Six particles with a linear potential in one dimension: the lowest level of each permutation symmetry

Six particles of equal mass move in the one-dimensional continuum at zero total momentum, with H = Σpᵢ²/2m + Σv(rᵢⱼ) over 15 pairs and v(r) = r. Units are ħ = m = 1. Functions of their positions are sorted by Young diagrams, from the symmetric [6] to the antisymmetric [1,1,1,1,1,1]. Bound the bottom E of the spectrum for each diagram. Which orderings follow?

Bounds and ranges are rounded outwards (lower ends down, upper ends up). Gaps come from the printed numbers.

Pairs. At zero total momentum H is the sum over pairs of ap² + v with a = 2/6 (Hall–Post), so an even pair is above that operator's lowest even level, and an odd pair above its lowest odd one. These are at least 0.706 and 1.621. On average, even pairs outnumber odd ones by the diagram's content, Σ(column − row).
Stars. H is also half the sum, over each choice of a central particle, of the others moving independently around it in ap² + v with a = 1/5 (Lévy-Leblond). They must fill its levels as if each column of the diagram were one kind of fermion. Let Fₙ be the sum of the lowest n, and F′ₙ the same for particles that must vanish at the centre, which see each odd level twice. A column of length n then contributes [(6 − n)Fₙ + nF′ₙ₋₁]/2. The lowest states are at or above 0.595, 1.367, 1.899, 2.390, 2.818 and 3.228.
diagram | content | even, odd pairs | pairs: E ≥ | star sum | stars: E ≥
[6] | 15 | 15, 0 | 10.59 | 15 F₁ | 8.92
[5,1] | 9 | 12, 3 | 13.33 | 2 F₂ + F′₁ + 10 F₁ | 11.24
[4,2] | 5 | 10, 5 | 15.16 | 4 F₂ + 2 F′₁ + 5 F₁ | 13.55
[4,1,1] | 3 | 9, 6 | 16.08 | 1.5 F₃ + 1.5 F′₂ + 7.5 F₁ | 14.35
[3,3] | 3 | 9, 6 | 16.08 | 6 F₂ + 3 F′₁ | 15.87
[3,2,1] | 0 | 7.5, 7.5 | 17.45 | 1.5 F₃ + 1.5 F′₂ + 2 F₂ + F′₁ + 2.5 F₁ | 16.67
[3,1,1,1] | −3 | 6, 9 | 18.82 | F₄ + 2 F′₃ + 5 F₁ | 19.47
[2,2,2] | −3 | 6, 9 | 18.82 | 3 F₃ + 3 F′₂ | 19.78
[2,2,1,1] | −5 | 5, 10 | 19.74 | F₄ + 2 F′₃ + 2 F₂ + F′₁ | 21.79
[2,1,1,1,1] | −9 | 3, 12 | 21.57 | 0.5 F₅ + 2.5 F′₄ + 2.5 F₁ | 24.80
[1,1,1,1,1,1] | −15 | 0, 15 | 24.31 | 3 F′₅ | 32.22
Stars beat pairs for [3,1,1,1], [2,2,2], [2,2,1,1], [2,1,1,1,1] and [1,1,1,1,1,1].

Upper bounds come from one determinant for each column, a product that has exactly that symmetry because the columns fill nested sets of oscillator orbitals, the lowest being exp(−r²/2s). With Q quanta, their internal kinetic energy is (Q + 2.5)/2s, and their potential energy is a sum of Talmi integrals Iₖ, the means of v in the densities r²ᵏ exp(−r²/2s). As v is concave in r², any tangent α + λr² lies above it, and that solvable problem bounds E from the same side (envelope theory). The gap to the best lower bound is relative to the trial state's kinetic energy.
diagram | Q | ⟨V⟩ | s | E ≤ | envelope: E ≤ | gap
[6] | 0 | 15I₀ | 0.352 | 10.66 | 12.39 | 2.0%
[5,1] | 1 | 12I₀ + 3I₁ | 0.39 | 13.46 | 15.50 | 2.9%
[4,2] | 2 | (39/4)I₀ + (9/2)I₁ + (3/4)I₂ | 0.42 | 16.09 | 18.33 | 17%
[4,1,1] | 3 | (69/8)I₀ + (45/8)I₁ − (9/8)I₂ + (15/8)I₃ | 0.449 | 18.36 | 20.95 | 37%
[3,3] | 3 | (33/4)I₀ + (9/2)I₁ + (9/4)I₂ | 0.445 | 18.56 | 20.95 | 40%
[3,2,1] | 4 | (111/16)I₀ + (111/16)I₁ − (27/16)I₂ + (45/16)I₃ | 0.47 | 20.77 | 23.42 | 48%
[3,1,1,1] | 6 | (43/8)I₀ + (595/64)I₁ − (141/16)I₂ + (485/32)I₃ − (175/16)I₄ + (315/64)I₅ | 0.513 | 24.84 | 28.00 | 65%
[2,2,2] | 6 | (321/64)I₀ + (129/16)I₁ − (81/32)I₂ + (45/16)I₃ + (105/64)I₄ | 0.508 | 25.09 | 28.00 | 63%
[2,2,1,1] | 7 | (135/32)I₀ + (651/64)I₁ − 9I₂ + (465/32)I₃ − (315/32)I₄ + (315/64)I₅ | 0.528 | 27.01 | 30.16 | 58%
[2,1,1,1,1] | 10 | a sum up to I₇ | 0.576 | 32.54 | 36.21 | 71%
[1,1,1,1,1,1] | 15 | a sum up to I₉ | 0.638 | 41.14 | 45.32 | 65%

What follows. The bounds order 41 of the 55 pairs of diagrams, through chains of these steps: [6] is below [5,1]; [5,1] is below [4,2], [4,1,1] and [3,3]; [4,2] is below [3,2,1], [3,1,1,1] and [2,2,2]; [4,1,1] and [3,3] are below [3,1,1,1], [2,2,2], [2,2,1,1] and [2,1,1,1,1]; [3,2,1] is below [2,2,1,1] and [2,1,1,1,1]; [3,1,1,1], [2,2,2] and [2,2,1,1] are below [1,1,1,1,1,1]. The step from [6] to [5,1] costs between 2.67 and 2.87.